Which solvable potential comes closest to a spiked oscillator in five dimensions?

In the continuum in five dimensions, H = −∇² + V(r) (ħ = 1, mass ½), with V(r) = r² + 0.1/√r. With n radial nodes, bound the levels (n = 0, ℓ = 1), (n = 0, ℓ = 2), (n = 1, ℓ = 1) and (n = 2, ℓ = 0) by pointwise comparison with solvable potentials. Errors, in brackets, are relative to the kinetic energy.

Bounds are rounded outwards (lower ones down, upper ones up). Errors and the gap come from the printed numbers.

Let U be V plus the centrifugal term. If U − W ≥ c everywhere, min–max puts each level above c plus W's level, and U − W ≤ c puts it below. Each c is proved in interval arithmetic, for rounded parameters. Only some of the forms tried are listed. On each side the last is the best, leaving aside any that barely improves on a simpler one. Errors are measured from the middle of the node count's interval.

For n = 0, ℓ = 1, U = r² + 0.1/√r + 6/r², and a validated node count gives 7.07667 < E < 7.07668, with a kinetic energy near 3.49.
- The Coulomb form, W = s(s − 1)/r² − b/r, has the level −b²/(2n + 2s)². With s = 3 and b = 10.4: W = 6/r² − 10.4/r and U − W ≥ 9.08, tightest at r ≈ 1.7. Adding −(10.4/6)² ≈ −3.004 gives E ≥ 6.07 (29%).
- The oscillator form, W = s(s − 1)/r² + b²r², has the level b(4n + 2s + 1). With s = 3 and b = 0.997: W = 6/r² + 0.994009r² and U − W ≥ 0.09393, tightest at r ≈ 1.8. Adding 0.997·7 ≈ 6.97900 gives E ≥ 7.0729 (0.11%).
- From below, the search found no gain from moving s away from 3 in the Coulomb and oscillator forms.
- Pseudoharmonic, with s = 3.01 and b = 1: W = 6.0501/r² + r² and U − W ≤ 0.05949, tightest at r ≈ 1.6. Adding 1·7.02 ≈ 7.02000 gives E ≤ 7.0795 (0.081%).
The gap is 0.19%. This is how far the two best curves lie from U:
r | 0.89 | 1.3 | 1.8 | 2.3 | 2.9
probability inside r | 2% | 15% | 51% | 84% | 98%
oscillator, below | 0.01682 | 0.00390 | 0.00002 | 0.00370 | 0.01518
pseudoharmonic, above | 0.01674 | 0.00143 | 0.00042 | 0.00302 | 0.00673

For n = 0, ℓ = 2, U = r² + 0.1/√r + 12/r², and a validated node count gives 9.07120 < E < 9.07121, with a kinetic energy near 4.49.
- Coulomb, with s = 4 and b = 16: W = 12/r² − 16/r and U − W ≥ 12.07, tightest at r ≈ 2.0. Adding −(16/8)² ≈ −4.000 gives E ≥ 8.07 (22%).
- Oscillator, with s = 4 and b = 0.998: W = 12/r² + 0.996004r² and U − W ≥ 0.08662, tightest at r ≈ 2.1. Adding 0.998·9 ≈ 8.98200 gives E ≥ 9.0686 (0.058%).
- Pseudoharmonic, with s = 4.01 and b = 1: W = 12.0701/r² + r² and U − W ≤ 0.05319, tightest at r ≈ 2.0. Adding 1·9.02 ≈ 9.02000 gives E ≤ 9.0732 (0.044%).

For n = 1, ℓ = 1, U = r² + 0.1/√r + 6/r², and a validated node count gives 11.07257 < E < 11.07258, with a kinetic energy near 5.49.
- Coulomb, with s = 3 and b = 16.1: W = 6/r² − 16.1/r and U − W ≥ 12.12, tightest at r ≈ 2.0. Adding −(16.1/8)² ≈ −4.0502 gives E ≥ 8.06 (55%).
- Oscillator, with s = 3 and b = 0.998: W = 6/r² + 0.996004r² and U − W ≥ 0.08662, tightest at r ≈ 2.1. Adding 0.998·11 ≈ 10.97800 gives E ≥ 11.0646 (0.15%).
- Pseudoharmonic, with s = 3.01 and b = 1: W = 6.0501/r² + r² and U − W ≤ 0.05949, tightest at r ≈ 1.6. Adding 1·11.02 ≈ 11.02000 gives E ≤ 11.0795 (0.13%).

For n = 2, ℓ = 0, U = r² + 0.1/√r + 2/r², and a validated node count gives 13.0744 < E < 13.0745, with a kinetic energy near 6.49.
- Oscillator, with s = 2 and b = 0.999: W = 2/r² + 0.998001r² and U − W ≥ 0.0754, tightest at r ≈ 2.7. Adding 0.999·13 ≈ 12.9870 gives E ≥ 13.062 (0.19%).
- Pseudoharmonic, with s = 2.01 and b = 1: W = 2.0301/r² + r² and U − W ≤ 0.0705, tightest at r ≈ 1.1. Adding 1·13.02 ≈ 13.0200 gives E ≤ 13.091 (0.26%).

By these comparisons, the step from (n = 0, ℓ = 2) up to (n = 1, ℓ = 1) is between 1.991 and 2.011, which proves their order.